Bound states of a network with nine attractive vertices and one lead

The wires are AB, AD, AK, BE, DG, DL, EF, FH, GI, HJ, IL of length 1; BC, CJ, EL, HK of length 2. A half-infinite lead starts at H. A continuous ψ has the energy ∫ψ′² + Σαψ(vertex)², with α = −2 at D, G, H, K and L; α = −1 at C, F, I and J; α = 0 at A, B and E. Count the levels λ = −κ² below the continuum, and bound them.

Bounds on λ and κ are rounded outwards (lower ones down, upper ones up), and for the supersolution κ coth κℓ is rounded down and κ/sinh κℓ up. Percentages and factors come from the printed bounds, and are rounded up.

For given vertex values, named after the vertices, the least energy is approached with ψ linear on the wires and nearly constant on the leads:

3A² + 5B²/2 + D² + 5E²/2 + F² + H²/2 + I² + J²/2 − K²/2 + L²/2 − 2AB − 2AD − 2AK − BC − 2BE − CJ − 2DG − 2DL − 2EF − EL − 2FH − 2GI − 2HJ − HK − 2IL
= (F − E − H)² + (I − G − L)² − (G + D + L)² + 2(D − A/2)² + (1/2)(L − E)² + (5/2)(A − 2B/5 − 2K/5)² + (E − B − H)² + (1/2)(J − C − 2H)² − (1/2)(C + B + 2H)² + (8/5)(B − K/4)² − (3/2)(H + K/3)² − (5/6)K².

With four negative squares, there are exactly four negative levels.

Cutting every wire at its midpoint lowers all levels, and forcing ψ = 0 at a vertex's neighbours raises the lowest. Either way, each attractive vertex is left at the centre of a star, whose κ solves one equation.

vertex | cut star | pinned star
C | κ[2 tanh(κ)] = 1, κ ≤ 0.772 | unbound: Σ1/ℓ = 1 ≥ 1
D | κ[3 tanh(κ/2)] = 2, κ ≤ 1.223 | unbound: Σ1/ℓ = 3 ≥ 2
F, I | κ[2 tanh(κ/2)] = 1, κ ≤ 1.044 | unbound: Σ1/ℓ = 2 ≥ 1
G | κ[2 tanh(κ/2)] = 2, κ ≤ 1.544 | unbound: Σ1/ℓ = 2 ≥ 2
H | κ[1 + 2 tanh(κ/2) + tanh(κ)] = 2, κ ≤ 0.818 | unbound: Σ1/ℓ = 5/2 ≥ 2
J | κ[tanh(κ/2) + tanh(κ)] = 1, κ ≤ 0.888 | unbound: Σ1/ℓ = 3/2 ≥ 1
K | κ[tanh(κ/2) + tanh(κ)] = 2, κ ≤ 1.362 | κ[coth(κ) + coth(2κ)] = 2, κ ≥ 0.742
L | κ[2 tanh(κ/2) + tanh(κ)] = 2, κ ≤ 1.107 | unbound: Σ1/ℓ = 5/2 ≥ 2

So −2.39 ≤ λ₁ ≤ −0.550.

For given vertex values, the least energy plus κ²∫ψ² is a quadratic form. Its matrix Q has the diagonal α + κ×(leads) + Σκ coth κℓ and the off-diagonals −κ/sinh κℓ. At κ = 1.22, (κ coth κℓ, κ/sinh κℓ) is (1.452, 0.790) for ℓ = 1; (1.238, 0.215) for ℓ = 2. Rounded down and applied to (7, 2, 1, 27, 2, 2, 50, 2, 30, 2, 9, 22), Q gives

A: 4.356×7 − 0.790×(2 + 27 + 9) = 0.472
B: 4.142×2 − 0.790×(7 + 2) − 0.215×1 = 0.959
C: 1.476×1 − 0.215×(2 + 2) = 0.616
D: 2.356×27 − 0.790×(7 + 50 + 22) = 1.202
E: 4.142×2 − 0.790×(2 + 2) − 0.215×22 = 0.394
F: 1.904×2 − 0.790×(2 + 2) = 0.648
G: 0.904×50 − 0.790×(27 + 30) = 0.17
H: 3.362×2 − 0.790×(2 + 2) − 0.215×9 = 1.629
I: 1.904×30 − 0.790×(50 + 22) = 0.24
J: 1.690×2 − 0.215×1 − 0.790×2 = 1.585
K: 0.690×9 − 0.790×7 − 0.215×2 = 0.25
L: 2.142×22 − 0.790×(27 + 30) − 0.215×2 = 1.664

Such a positive vector with no negative row (a supersolution) makes Q positive semidefinite, so λ₁ ≥ −1.4884. In general Q has one negative pivot for each level below −κ². Take the pivots from A to L.

At κ = 1.209 they are 4.34, 3.97, 1.44, 2.19, 3.96, 1.73, 0.604, 2.97, 0.851, 1.43, 0.483, 0.0035, and at 1.208 the negative one is L's −0.018, so −1.4617 ≤ λ₁ ≤ −1.4592.
At κ = 0.95 they are 3.85, 3.37, 0.962, 1.65, 3.33, 1.34, 0.115, 1.96, −4.93, 0.805, 0.0088, 0.235, and at 0.949 the negative ones are I's −5.0 and L's −0.68, so −0.9025 ≤ λ₂ ≤ −0.9006.
At κ = 0.682 they are 3.45, 2.83, 0.506, 1.18, 2.74, 0.987, −0.430, 0.892, 3.30, −0.375, 0.018, 0.107, and at 0.681 the negative ones are G's −0.43, J's −0.38 and L's −0.94, so −0.4652 ≤ λ₃ ≤ −0.4637.
At κ = 0.296 they are 3.09, 2.30, 0.017, 0.489, −1.77, 1.61, −0.740, 0.810, 1.56, −2.27, 0.392, 0.0057, and at 0.295 the negative ones are E's −2.1, G's −0.76, J's −2.6 and L's −0.096, so −0.08762 ≤ λ₄ ≤ −0.08702.

Against those upper bounds, κ² of the deepest cut stars overstates the binding energies by at most 64%, a factor of 2.1, a factor of 3.3 and a factor of 15, and the supersolution, with κ set just above the numerical ground state's, overstates the first by at most 2.1%.

With R the inverse of the zero-energy form's matrix, changing one α by −1/Rᵥᵥ makes that form singular, and a level passes through zero.

vertex | α | Rᵥᵥ | the count becomes
A | 0 | 1/5 | 5 for α < −5
B | 0 | 11/20 | 5 for α < −20/11 ≈ −1.82
C | −1 | −17/4 | 3 for α ≥ −13/17 ≈ −0.765
D | −2 | 11/20 | 5 for α < −42/11 ≈ −3.82
E | 0 | 19/20 | 5 for α < −20/19 ≈ −1.05
F | −1 | −1/4 | 3 for α ≥ 3
G | −2 | 14/5 | 5 for α < −33/14 ≈ −2.36
H | −2 | −4/5 | 3 for α ≥ −3/4
I | −1 | 11/20 | 5 for α < −31/11 ≈ −2.82
J | −1 | 11/20 | 5 for α < −31/11 ≈ −2.82
K | −2 | −6/5 | 3 for α ≥ −7/6 ≈ −1.17
L | −2 | 59/20 | 5 for α < −138/59 ≈ −2.34